Solvable potentials from below for a linear-plus-quadratic potential in three dimensions

(a) A particle in three dimensions has H = −∇² + V with V = 9r² − r/4 (ħ²/2m = 1). E₀ < E₁ < … are its levels among radial states. Bound the first levels from below, each by its own solvable potential, and enclose the spacing E₁ − E₀.
(b) As in (a), with V = 9r² − r.

Bounds are rounded outwards (lower ones down, upper ones up). Percentages and bounds on E₁ − E₀ come from the rounded numbers as printed.

(a) Here ∇²ψ = ψ″ + 2ψ′/r, with weight r².

By the min–max principle, V ≥ V₀ + C everywhere puts each level at least C above the matching level of V₀. The best V₀ can differ for each n.

Level n = 0. The harmonic potential V₀ = 7921r²/900 has levels eₙ = (89/30)(4n + 3). Since
  V − V₀ + 225/2864 = 179r²/900 − r/4 + 225/2864 = (179/900)(r − 225/358)² ≥ 0
min–max gives E₀ ≥ 89/10 − 225/2864 = 126323/14320.

Level n = 1. The harmonic potential V₀ = 22201r²/2500 has levels eₙ = (149/50)(4n + 3). Since
  V − V₀ + 21/160 = 299r²/2500 − r/4 + 21/160 = (5/42)(r − 21/20)² + 29r²/52500 ≥ 0
min–max gives E₁ ≥ 1043/50 − 21/160 = 16583/800.

Level n = 2. The Coulomb potential V₀ = −18/r has levels eₙ = −81/(n + 1)². Since
  r(V − V₀ − 53/2) = 9r³ − r²/4 − 53r/2 + 18 = (r − 1)²(9r + 71/4) + 1/4 ≥ 0
min–max gives E₂ ≥ −9 + 53/2 = 35/2.

Upper bounds. The eigenvalues of H on any two-dimensional subspace, its Ritz values, lie above E₀ and E₁ in turn. Take φ = r² e^(−5r) and the orthogonal χ = (r − 7/10)φ. Matrix elements are taken as (g, Hh) = ∫(g′h′ + Vgh). Averaging over the normalized φ², ⟨rⁿ⁺¹⟩/⟨rⁿ⟩ = (n + 7)/10, so ⟨1/r²⟩ = 10/3, ⟨1/r⟩ = 5/3, ⟨r⟩ = 7/10, ⟨r²⟩ = 14/25, ⟨r³⟩ = 63/125 and ⟨r⁴⟩ = 63/125. Then
  (φ, Hφ) = ⟨9r² − r/4 + 25 − 20/r + 4/r²⟩ = 126/25 − 7/40 + 25 − 100/3 + 40/3 = 1973/200
  (φ, Hχ) = ⟨9r³ − 131r²/20 + 1007r/40 − 85/2 + 20/r − 14/(5r²)⟩ = 567/125 − 917/250 + 7049/400 − 85/2 + 100/3 − 28/3 = −19/2000
  (χ, Hχ) = ⟨9r⁴ − 257r³/20 + 744r²/25 − 26049r/400 + 225/4 − 91/(5r) + 49/(25r²)⟩ = 567/125 − 16191/2500 + 10416/625 − 182343/4000 + 225/4 − 91/3 + 98/15 = 31789/20000
  ‖χ‖² = ⟨r² − 7r/5 + 49/100⟩ = 14/25 − 49/50 + 49/100 = 7/100
The Ritz values solve (E − 1973/200)(E − 31789/1400) = 361/280000, so E₀ ≤ 114/7 − √((8989/1400)² + 361/280000) < 9.865 and E₁ ≤ 114/7 + √((8989/1400)² + 361/280000) < 22.707.

So 8.821 ≤ E₀ ≤ 9.865 and 20.728 ≤ E₁ ≤ 22.707, which gives 10.863 ≤ E₁ − E₀ ≤ 13.886. Numerically (not certified) the levels are 8.8368, 20.7554 and 32.6943, so the lower bounds 8.821, 20.728 and 17.500 miss by 0.13%, 0.23% and 127% of the first spacing.

(b) Level n = 0. The harmonic potential V₀ = 529r²/64 has levels eₙ = (23/8)(4n + 3). Since
  V − V₀ + 16/47 = 47r²/64 − r + 16/47 = (47/64)(r − 32/47)² ≥ 0
min–max gives E₀ ≥ 69/8 − 16/47 = 3115/376.

Level n = 1. The harmonic potential V₀ = 1225r²/144 has levels eₙ = (35/12)(4n + 3). Since
  V − V₀ + 36/71 = 71r²/144 − r + 36/71 = (71/144)(r − 72/71)² ≥ 0
min–max gives E₁ ≥ 245/12 − 36/71 = 16963/852.

Level n = 2. The harmonic potential V₀ = 1936r²/225 has levels eₙ = (44/15)(4n + 3). Since
  V − V₀ + 19/30 = 89r²/225 − r + 19/30 = (15/38)(r − 19/15)² + 7r²/8550 ≥ 0
min–max gives E₂ ≥ 484/15 − 19/30 = 949/30.

Upper bounds. Take φ = r^(3/2) e^(−4r) and the orthogonal χ = (r − 3/4)φ. Averaging over the normalized φ², ⟨rⁿ⁺¹⟩/⟨rⁿ⟩ = (n + 6)/8, so ⟨1/r²⟩ = 16/5, ⟨1/r⟩ = 8/5, ⟨r⟩ = 3/4, ⟨r²⟩ = 21/32, ⟨r³⟩ = 21/32 and ⟨r⁴⟩ = 189/256. Then
  (φ, Hφ) = ⟨9r² − r + 16 − 12/r + 9/(4r²)⟩ = 189/32 − 3/4 + 16 − 96/5 + 36/5 = 293/32
  (φ, Hχ) = ⟨9r³ − 31r²/4 + 67r/4 − 28 + 51/(4r) − 27/(16r²)⟩ = 189/32 − 651/128 + 201/16 − 28 + 102/5 − 27/5 = 49/128
  (χ, Hχ) = ⟨9r⁴ − 29r³/2 + 361r²/16 − 713r/16 + 157/4 − 99/(8r) + 81/(64r²)⟩ = 1701/256 − 609/64 + 7581/512 − 2139/64 + 157/4 − 99/5 + 81/20 = 1031/512
  ‖χ‖² = ⟨r² − 3r/2 + 9/16⟩ = 21/32 − 9/8 + 9/16 = 3/32
The Ritz values solve (E − 293/32)(E − 1031/48) = 2401/1536, so E₀ ≤ 2941/192 − √((1183/192)² + 2401/1536) < 9.04 and E₁ ≤ 2941/192 + √((1183/192)² + 2401/1536) < 21.61.

So 8.28 ≤ E₀ ≤ 9.04 and 19.90 ≤ E₁ ≤ 21.61, which gives 10.86 ≤ E₁ − E₀ ≤ 13.33. Numerically (not certified) the levels are 8.342, 20.017 and 31.773, so the lower bounds 8.28, 19.90 and 31.63 miss by 0.53%, 1.0% and 1.2% of the first spacing.